A wire network of five cells at flux 1/4 per square

1 2 3
1 4 5

Equal digits mark the unit squares of one cell, and thin wires follow the cells' outlines. With f = 1/4 flux quanta per square, bound the lowest eigenvalue λ of (−i d/ds − a)², where a is the vector potential along a wire and junctions are Kirchhoff. In a superconductor, λ sets the Little–Parks shift of Tc.

Bounds are rounded outwards (lower ones down, upper ones up). Percentages come from the printed bounds.

From the picture's lower left corner, the junctions are at A(1, 2), B(2, 2), C(1, 1), D(2, 1), E(3, 1), F(1, 0), G(2, 0). A ring of length P whose flux is δ from an integer costs at least (2πδ/P)². Share out each wire's kinetic energy among rings:

cells enclosed | wires | P | flux | level | share | share×level ≥
1 | AC AF CF | 6 | 1/2 | π²/36 | 1/2 | 0.137
2, 3 | AB AC BE CD DE | 6 | 1/2 | π²/36 | 3/10 | 0.082
2, 4 | AB AC BD CF DG FG | 6 | 1/2 | π²/36 | 1/5 | 0.054
3, 5 | BD BE DG EG | 6 | 1/2 | π²/36 | 2/5 | 0.109
4, 5 | CD CF DE EG FG | 6 | 1/2 | π²/36 | 3/10 | 0.082
1, 2, 3, 4, 5 | AB AF BE EG FG | 10 | 3/2 | π²/100 | 3/10 | 0.029

No wire's shares may exceed 1 in all, and each wire collects share×level from every ring through it. The phase θ is for later.

wire | cells beside it | ℓ | θ = 2πf∫x dy | share used | cost per probability
AB | 2 | 1 | 0 | 4/5 | 0.082 + 0.054 + 0.029 = 0.165
AC | 1, 2 | 1 | −π/2 | 1 | 0.137 + 0.082 + 0.054 = 0.273
AF | 1 | 4 | 0 | 4/5 | 0.137 + 0.029 = 0.166
BD | 2, 3 | 1 | −π | 3/5 | 0.054 + 0.109 = 0.163
BE | 3 | 2 | −3π/2 | 1 | 0.082 + 0.109 + 0.029 = 0.220
CD | 2, 4 | 1 | 0 | 3/5 | 0.082 + 0.082 = 0.164
CF | 1, 4 | 1 | −π/2 | 1 | 0.137 + 0.054 + 0.082 = 0.273
DE | 3, 5 | 1 | 0 | 3/5 | 0.082 + 0.082 = 0.164
DG | 4, 5 | 1 | −π | 3/5 | 0.054 + 0.109 = 0.163
EG | 5 | 2 | −3π/2 | 1 | 0.109 + 0.082 + 0.029 = 0.220
FG | 4 | 1 | 0 | 4/5 | 0.054 + 0.082 + 0.029 = 0.165

The cheapest wire bounds the whole, so λ ≥ 0.163, set by BD and DG. From above, London's trial state has constant modulus. If its phase winds (1, 0, 0, 0, 0) times around the cells, its loop currents 2πj obey Kirchhoff's equations, with lengths as resistances and winding − flux as the source:

6j₁ − j₂ − j₄ = 1 − 1/2
−j₁ + 4j₂ − j₃ − j₄ = −1/4
−j₂ + 4j₃ − j₅ = −1/4
−j₁ − j₂ + 4j₄ − j₅ = −1/4
−j₃ − j₄ + 4j₅ = −1/4

Thus j = (4, −9, −10, −9, −10)/84, and Σj×(right side) = 23/168. Times 4π², over the total length 16, this gives λ ≤ 0.3378. The windings (0, 0, 0, 1, 0) give the next-lowest value, 0.4774.

Solving on each wire gives an exact count. The levels below k² number Σ⌊kℓ/π⌋ plus the negative pivots of the Hermitian matrix with diagonal Σ cot kℓ and off-diagonals −Σexp(iθ)/sin kℓ.

Here every kℓ is below π, so only the pivots count.

k | pivots, A to G | count
0.5172 | 2.97, 2.73, 3.20, 3.94, 1.37, 1.82, 0.0030 | 0
0.5173 | 2.97, 2.73, 3.20, 3.93, 1.37, 1.82, −0.0015 | 1

The count gives 0.26749 ≤ λ ≤ 0.26760. The rings reach 61% of that upper bound, and London's exceeds it by 26%.

The three methods at this and other fields:

flux f | rings' bound, best shares | λ | London's bound | windings
1/16 | 0.0210 | 0.0354 to 0.0355 | 0.0358 | (0, 0, 0, 0, 0)
1/8 | 0.0841 | 0.136 to 0.137 | 0.144 | (0, 0, 0, 0, 0)
3/16 | 0.107 | 0.227 to 0.228 | 0.264 | (1, 0, 0, 0, 0)
1/4 | 0.165 | 0.26749 to 0.26760 | 0.338 | (1, 0, 0, 0, 0)
3/8 | 0.122 | 0.245 to 0.246 | 0.489 | (1, 0, 0, 0, 1)
1/2 | 0.154 | 0.192 to 0.193 | 0.412 | (1, 0, 1, 1, 0)